Anticommuting sets for the XY model on a graph of five sites and five bonds

Each site has a spin ½ with Pauli matrices X, Y, Z, and a string is a product of these. Enclose the lowest eigenvalue E₀ of
  (a) H = −X₁X₂ − X₂X₃ − X₂X₄ − X₂X₅ − 2X₄X₅ − 3Y₁Y₂ − 3Y₂Y₃ − 3Y₂Y₄ − 3Y₂Y₅ − 3Y₄Y₅
  (b) H = −2X₁X₂ − 2X₂X₃ − X₂X₄ − X₂X₅ − 2X₄X₅ − Y₁Y₂ − Y₂Y₃ − Y₂Y₄ − Y₂Y₅ − Y₄Y₅

Bounds are rounded outwards (lower ones down, upper ones up). Percentages come from the rounded numbers as printed.

(a) Giving each term its own lowest eigenvalue, E₀ ≥ −21. These terms anticommute:
  X₁X₂ with Y₂Y₃, Y₂Y₄, Y₂Y₅
  X₂X₃ with Y₁Y₂, Y₂Y₄, Y₂Y₅
  X₂X₄ with Y₁Y₂, Y₂Y₃, Y₂Y₅, Y₄Y₅
  X₂X₅ with Y₁Y₂, Y₂Y₃, Y₂Y₄, Y₄Y₅
  X₄X₅ with Y₂Y₄, Y₂Y₅
A sum Σ aP of mutually anticommuting strings squares to Σ a², so it is at least −√(Σ a²). Splitting the terms into such groups,
  −X₁X₂ − 3Y₂Y₃ ≥ −√(1 + 9) = −√10
  −3Y₁Y₂ − X₂X₃ ≥ −√(9 + 1) = −√10
  −X₂X₄ − 3Y₂Y₅ ≥ −√(1 + 9) = −√10
  −3Y₂Y₄ − 2X₄X₅ ≥ −√(9 + 4) = −√13
  −X₂X₅ − 3Y₄Y₅ ≥ −√(1 + 9) = −√10
and E₀ ≥ −4√10 − √13 ≥ −16.2547.

Putting a = ⟨P⟩ gives Σ⟨P⟩² ≤ 1 on any such set. These inequalities can be added with weights, even where the sets overlap. The weighted sets
  3 × {X₂X₃, Y₁Y₂}
  2 × {X₁X₂, Y₂Y₃}
  1 × {X₂X₄, Y₁Y₂}
  2 × {X₂X₄, Y₂Y₃}
  1 × {X₁X₂, Y₂Y₄}
  3 × {X₄X₅, Y₂Y₄}
  4 × {X₄X₅, Y₂Y₅}
  1 × {X₂X₄, Y₄Y₅}
  3 × {X₂X₅, Y₄Y₅}
add up to 3⟨X₁X₂⟩² + 3⟨X₂X₃⟩² + 4⟨X₂X₄⟩² + 3⟨X₂X₅⟩² + 7⟨X₄X₅⟩² + 4⟨Y₁Y₂⟩² + 4⟨Y₂Y₃⟩² + 4⟨Y₂Y₄⟩² + 4⟨Y₂Y₅⟩² + 4⟨Y₄Y₅⟩² ≤ 20. By Cauchy–Schwarz, with each squared coupling divided by its coefficient in that sum,
  ⟨H⟩² ≤ 20·(1/3 + 1/3 + 1/4 + 1/3 + 4/7 + 9/4 + 9/4 + 9/4 + 9/4 + 9/4) = 1830/7,
so E₀ ≥ −16.1688.

For an upper bound, take these blocks side by side (unnormalized, with Z = 1 on ↑):
  |↑⟩ − i|↓⟩ on site 1, with ⟨X₁⟩ = 0, ⟨Y₁⟩ = −1
  3|↑↑↑⟩ − 5i|↑↑↓⟩ − 5i|↑↓↑⟩ − 4|↑↓↓⟩ − 4i|↓↑↑⟩ − 5|↓↑↓⟩ − 5|↓↓↑⟩ + 3i|↓↓↓⟩ on sites 2, 4 and 5, with ⟨X₂⟩ = 0, ⟨Y₂⟩ = −74/75, ⟨X₂X₄⟩ = ⟨X₂X₅⟩ = 2/15, ⟨Y₂Y₄⟩ = ⟨Y₂Y₅⟩ = 14/15, ⟨X₄X₅⟩ = 26/75, ⟨Y₄Y₅⟩ = 74/75
  |↑⟩ − i|↓⟩ on site 3, with ⟨X₃⟩ = 0, ⟨Y₃⟩ = −1
A term's mean is the product of its parts' means in the blocks. This gives ⟨H⟩ = −2/15 − 2/15 − 2·(26/75) − 3·(−1)·(−74/75) − 3·(−74/75)·(−1) − 3·(14/15) − 3·(14/15) − 3·(74/75) = −15.44.

Hence −16.1688 ≤ E₀ ≤ −15.44, a gap of 4.7% of the trial energy's depth below the spectrum's mean (at 0). Numerically (uncertified) E₀ ≈ −15.5778, so the lower bound has 81% of the slack.

(b) Term by term, E₀ ≥ −13. Grouping the terms,
  −2X₁X₂ − Y₂Y₃ ≥ −√(4 + 1) = −√5
  −Y₁Y₂ − 2X₂X₃ ≥ −√(1 + 4) = −√5
  −X₂X₄ − Y₂Y₅ ≥ −√(1 + 1) = −√2
  −Y₂Y₄ − 2X₄X₅ ≥ −√(1 + 4) = −√5
  −X₂X₅ − Y₄Y₅ ≥ −√(1 + 1) = −√2
and E₀ ≥ −2√2 − 3√5 ≥ −9.5367.

The weighted sets
  3 × {X₂X₃, Y₁Y₂}
  2 × {X₁X₂, Y₂Y₃}
  1 × {X₂X₄, Y₂Y₃}
  2 × {X₁X₂, Y₂Y₄}
  1 × {X₂X₃, Y₂Y₄}
  1 × {X₄X₅, Y₂Y₄}
  3 × {X₄X₅, Y₂Y₅}
  1 × {X₂X₄, Y₄Y₅}
  2 × {X₂X₅, Y₄Y₅}
add up to 4⟨X₁X₂⟩² + 4⟨X₂X₃⟩² + 2⟨X₂X₄⟩² + 2⟨X₂X₅⟩² + 4⟨X₄X₅⟩² + 3⟨Y₁Y₂⟩² + 3⟨Y₂Y₃⟩² + 4⟨Y₂Y₄⟩² + 3⟨Y₂Y₅⟩² + 3⟨Y₄Y₅⟩² ≤ 16. By Cauchy–Schwarz,
  ⟨H⟩² ≤ 16·(4/4 + 4/4 + 1/2 + 1/2 + 4/4 + 1/3 + 1/3 + 1/4 + 1/3 + 1/3) = 268/3,
so E₀ ≥ −9.4517.

For an upper bound, start from the uniform mixture with X₁X₂ = X₂X₃ = X₄X₅ = Y₄Y₅ = 1. With c = cos θ and s = sin θ, U = exp(iθG/2) has U†PU = cP + i·sPG if P anticommutes with G. Apply U in turn for
  G = X₂Z₄Y₅, c₁ = 3/5, s₁ = 4/5
  G = Y₂X₄Z₅, c₂ = 40/41, s₂ = −9/41
  G = Y₁Z₂X₃, c₃ = 40/41, s₃ = −9/41
  G = X₁Z₂Y₃, c₄ = 40/41, s₄ = −9/41
Only products of the fixed strings have nonzero means in the starting state, so ⟨X₁X₂⟩ = c₂c₄ = 1600/1681, ⟨X₂X₃⟩ = c₂c₃ = 1600/1681, ⟨X₂X₄⟩ = s₁c₂c₃c₄ = 51200/68921, ⟨X₂X₅⟩ = s₁c₃c₄ = 1280/1681, ⟨X₄X₅⟩ = c₂ = 40/41, ⟨Y₁Y₂⟩ = −c₂s₃ = 360/1681, ⟨Y₂Y₃⟩ = −c₂s₄ = 360/1681, ⟨Y₂Y₄⟩ = −c₁s₂c₃c₄ = 8640/68921, ⟨Y₂Y₅⟩ = −s₂c₃c₄ = 14400/68921, ⟨Y₄Y₅⟩ = c₁ = 3/5. This gives ⟨H⟩ = −2·(1600/1681) − 2·(1600/1681) − 51200/68921 − 1280/1681 − 2·(40/41) − 360/1681 − 360/1681 − 8640/68921 − 14400/68921 − 3/5 ≤ −8.6254.

Hence −9.4517 ≤ E₀ ≤ −8.6254, a gap of 9.6% of the trial energy's depth below the spectrum's mean (at 0). Numerically E₀ ≈ −8.7785, so the lower bound has 81% of the slack.